O(2) quantum rotors on the checkerboard lattice

Each site of the infinite checkerboard lattice (a square lattice with both diagonals in every second square) has a unit vector n with 2 components, whose squared angular momentum L² has levels l². A site has 4 square bonds and 2 diagonal bonds.
H = ½ Σ L_i² − 0.1 Σ_square n_i·n_j − 0.3 Σ_diagonal n_i·n_j.
Bound the ground-state energy per site, e.

Bounds are rounded outwards (lower ones down, upper ones up). Gaps come from the printed bounds.

Write the coupling as −½n·γn, where the matrix γ has 0.1 on square bonds and 0.3 on diagonal bonds. Then −1 ≤ γ ≤ 1, and dropping L² gives e ≥ −1/2. Next give each bond the share |γ_ij| of its ends' kinetic energy. Its ground state is rotation invariant, and there it is |γ_ij| times the pendulum L² − cos θ, with cos θ = n_i·n_j, which is tridiagonal on the zonal harmonics C_l, since cos θ C_l = ½(C_(l+1) + C_|l−1|). Its off-diagonal entries are negative, so putting any positive numbers in place of the C_l bounds it by the least ratio of a row's value to its C_l. Successive ratios C_l/C_(l−1) = 0.379, 0.115, 0.0564, 1, 1, … give at least −0.379. The shares add up to ½ per site, so e ≥ −0.190.

Completing a square gives L_i² ≥ div F_i − F_i² for any tangent field F_i. For a matrix B = b(γ), let F_i be the part of (Bn)_i tangent to the sphere, and s = n_i·(Bn)_i. Then L_i² ≥ B_ii − s + s² − (Bn)_i², and s² − s ≥ −1/4. What is left of H is a quadratic form in unit vectors, which its extreme eigenvalue bounds, so
e ≥ ½ tr b − 1/8 − ½ max(b² + γ),
with the trace taken per site and the maximum over −1 ≤ γ ≤ 1. Closed walks, with steps u = 0.1 and v = 0.3, give tr γ² = 4u² + 2v² = 0.22, tr γ³ = 12u²v = 0.036, tr γ⁴ = 36u⁴ + 40u²v² + 6v⁴ = 0.0882, tr γ⁵ = 240u⁴v + 100u²v³ = 0.0342 and tr γ⁶ = 400u⁶ + 1140u⁴v² + 264u²v⁴ + 20v⁶ = 0.046624, while tr γ = 0.
b = 0.874 − 0.572γ has tr b = 0.874 and b² + γ = 0.763876 + 0.000144γ + 0.327184γ² ≤ 1.0913, so e ≥ −0.234.
b = 1.001 − 0.575γ − 0.283γ² has tr b = 0.93874 and b² + γ = 1.002001 − 0.15115γ − 0.235941γ² + 0.32545γ³ + 0.080089γ⁴ ≤ 1.0206, so e ≥ −0.166.
b = 1.006 − 0.507γ − 0.241γ² − 0.146γ³ has tr b ≈ 0.94772 and b² + γ = 1.012036 − 0.020084γ − 0.227843γ² − 0.049378γ³ + 0.206125γ⁴ + 0.070372γ⁵ + 0.021316γ⁶ ≤ 1.0126, so e ≥ −0.158.
The spherical model's b = √(1 − γ) has tr b ≥ 0.9624 by Gauss quadrature, so e ≥ −0.144, which is the spin-wave energy less 1/8.

From above, independent rotors with |ψ|² = exp(κ cos θ) have ⟨cos θ⟩ = m(κ) = I₁(κ)/I₀(κ) and energy (1/8)κm − ½m². At κ = 1.8, m = 0.6620 and e ≤ −0.070. The bound from a Jastrow state, |ψ|² = exp(−1.5 × potential energy), is only −0.040.

The table collects the lower bounds, by the degree of b. Gaps to −0.070 are relative to the best trial state's |e|, 0.070.
method | e ≥ | gap | seconds
single bonds | −0.190 | 171% | –
degree 1 | −0.234 | 234% | 0.007
degree 2 | −0.166 | 137% | 0.01
degree 3 | −0.158 | 126% | 0.02
degree 5 | −0.148 | 111% | 0.02
degree 8 | −0.145 | 107% | 0.06
square root | −0.144 | 106% | 0.2
So −0.144 ≤ e ≤ −0.070. Second-order perturbation theory gives −(2 × 0.01 + 0.09)/2 ≈ −0.055, above a trial state. Spin waves give −1/2 + 1/2 × 0.962 ≈ −0.02, above a trial state.

With the coupling scaled, and the better lower bound's gap relative to the size of the upper bound:
factor | e ≥ (bonds) | e ≥ (square root) | e ≤ | state | gap
1/8 | −0.00389 | −0.00180 | −0.00085 | Jastrow | 112%
1/4 | −0.0153 | −0.0075 | −0.0033 | Jastrow | 127%
1/2 | −0.0571 | −0.0348 | −0.0123 | Jastrow | 183%
2 | −0.536 | −0.445 | −0.352 | product | 26%
4 | −1.327 | −1.163 | −1.059 | product | 9.8%
16 | −6.623 | −6.201 | −6.061 | product | 2.3%